Both sides of a second-order energy for a Morse-like well

(a) A particle on the line has H = −d²/dx² + V with V = e^(−2x) − 3e^(−x) (ħ²/2m = 1). E₀ is its lowest energy. Put y = e^(−x) > 0, so that y′ = −y and V = y² − 3y. Adding εO to V, with O = y² and small ε > 0, changes E₀ by ε⟨O⟩ − ε²χ to second order. Enclose χ.
(b) As in (a), with V = e^(−2x) − 9e^(−x) (which becomes y² − 9y).

Bounds are rounded outwards (lower ones down, upper ones up). Percentages come from the rounded numbers as printed.

(a) This is the Morse problem, with the state φ = y e^(−y) and a gap Δ = 1 above it. Averaging over the normalized φ², ⟨yⁿ⁺¹⟩/⟨yⁿ⟩ = (n + 2)/2, so ⟨y²⟩ = 3/2 and ⟨y⁴⟩ = 15/2. Then Q = O − ⟨O⟩ = y² − 3/2 has the variance ⟨y⁴ − 3y² + 9/4⟩ = 15/2 − 9/2 + 9/4 = 21/4, and χ = (Qφ, (H − E₀)⁻¹Qφ) ≤ ⟨Q²⟩/Δ = 21/4 = 5.25.

For any g let J = 2⟨gQ⟩ − ⟨g′²⟩, with g′ = dg/dx, and Rφ = Qφ − (H − E₀)gφ. Then ⟨R⟩ = 0 and χ − J = (Rφ, (H − E₀)⁻¹Rφ), so J ≤ χ ≤ J + ⟨R²⟩/Δ.

Take g = y, so that R = −y² + 3y − 3/2. With ⟨y⟩ = 1 and ⟨y³⟩ = 3 as well,
  ⟨gQ⟩ = ⟨y³ − 3y/2⟩ = 3 − 3/2 = 3/2
  ⟨g′²⟩ = ⟨y²⟩ = 3/2
  ⟨R²⟩ = ⟨y⁴ − 6y³ + 12y² − 9y + 9/4⟩ = 15/2 − 18 + 18 − 9 + 9/4 = 3/4
so χ ≥ 3 − 3/2 = 3/2 = 1.5 and χ ≤ 3/2 + 3/4 = 9/4 = 2.25.

Take g = 3y/2 − y²/8, so that R = y³/2 − 3y² + 9y/2 − 3/2. With ⟨y⁵⟩ = 45/2 and ⟨y⁶⟩ = 315/4 as well,
  ⟨gQ⟩ = ⟨−y⁴/8 + 3y³/2 + 3y²/16 − 9y/4⟩ = −15/16 + 9/2 + 9/32 − 9/4 = 51/32
  ⟨g′²⟩ = ⟨y⁴/16 − 3y³/4 + 9y²/4⟩ = 15/32 − 9/4 + 27/8 = 51/32
  ⟨R²⟩ = ⟨y⁶/4 − 3y⁵ + 27y⁴/2 − 57y³/2 + 117y²/4 − 27y/2 + 9/4⟩ = 315/16 − 135/2 + 405/4 − 171/2 + 351/8 − 27/2 + 9/4 = 9/16
so χ ≥ 51/16 − 51/32 = 51/32 > 1.59 and χ ≤ 51/32 + 9/16 = 69/32 < 2.16.

So 1.59 ≤ χ ≤ 2.16, a gap of 34% of χ itself. Numerically (uncertified) χ ≈ 1.687. On the same scale the lower bounds 1.50 and 1.59 miss it by 11% and 5.7%, and the upper bounds 5.25, 2.25 and 2.16 by 211%, 33% and 28%.

(b) This is the Morse problem, with the state φ = y⁴ e^(−y) and a gap Δ = 7 above it. Averaging over the normalized φ², ⟨yⁿ⁺¹⟩/⟨yⁿ⟩ = (n + 8)/2, so ⟨y²⟩ = 18 and ⟨y⁴⟩ = 495. Then Q = O − ⟨O⟩ = y² − 18 has the variance ⟨y⁴ − 36y² + 324⟩ = 495 − 648 + 324 = 171, and χ = (Qφ, (H − E₀)⁻¹Qφ) ≤ ⟨Q²⟩/Δ = 171/7 < 24.43.

Take g = y, so that R = −y² + 9y − 18. With ⟨y⟩ = 4 and ⟨y³⟩ = 90 as well,
  ⟨gQ⟩ = ⟨y³ − 18y⟩ = 90 − 72 = 18
  ⟨g′²⟩ = ⟨y²⟩ = 18
  ⟨R²⟩ = ⟨y⁴ − 18y³ + 117y² − 324y + 324⟩ = 495 − 1620 + 2106 − 1296 + 324 = 9
so χ ≥ 36 − 18 = 18 and χ ≤ 18 + 9/7 = 135/7 < 19.29.

Take g = 3y/2 − y²/20, so that R = y³/5 − 3y² + 27y/2 − 18. With ⟨y⁵⟩ = 2970 and ⟨y⁶⟩ = 19305 as well,
  ⟨gQ⟩ = ⟨−y⁴/20 + 3y³/2 + 9y²/10 − 27y⟩ = −99/4 + 135 + 81/5 − 108 = 369/20
  ⟨g′²⟩ = ⟨y⁴/100 − 3y³/10 + 9y²/4⟩ = 99/20 − 27 + 81/2 = 369/20
  ⟨R²⟩ = ⟨y⁶/25 − 6y⁵/5 + 72y⁴/5 − 441y³/5 + 1161y²/4 − 486y + 324⟩ = 3861/5 − 3564 + 7128 − 7938 + 10449/2 − 1944 + 324 = 27/10
so χ ≥ 369/10 − 369/20 = 369/20 = 18.45 and χ ≤ 369/20 + 27/70 = 2637/140 < 18.84.

So 18.45 ≤ χ ≤ 18.84, a gap of 2.1% of χ itself. Numerically (uncertified) χ ≈ 18.562. On the same scale the lower bounds 18.00 and 18.45 miss it by 3.0% and 0.60%, and the upper bounds 24.43, 19.29 and 18.84 by 32%, 3.9% and 1.5%.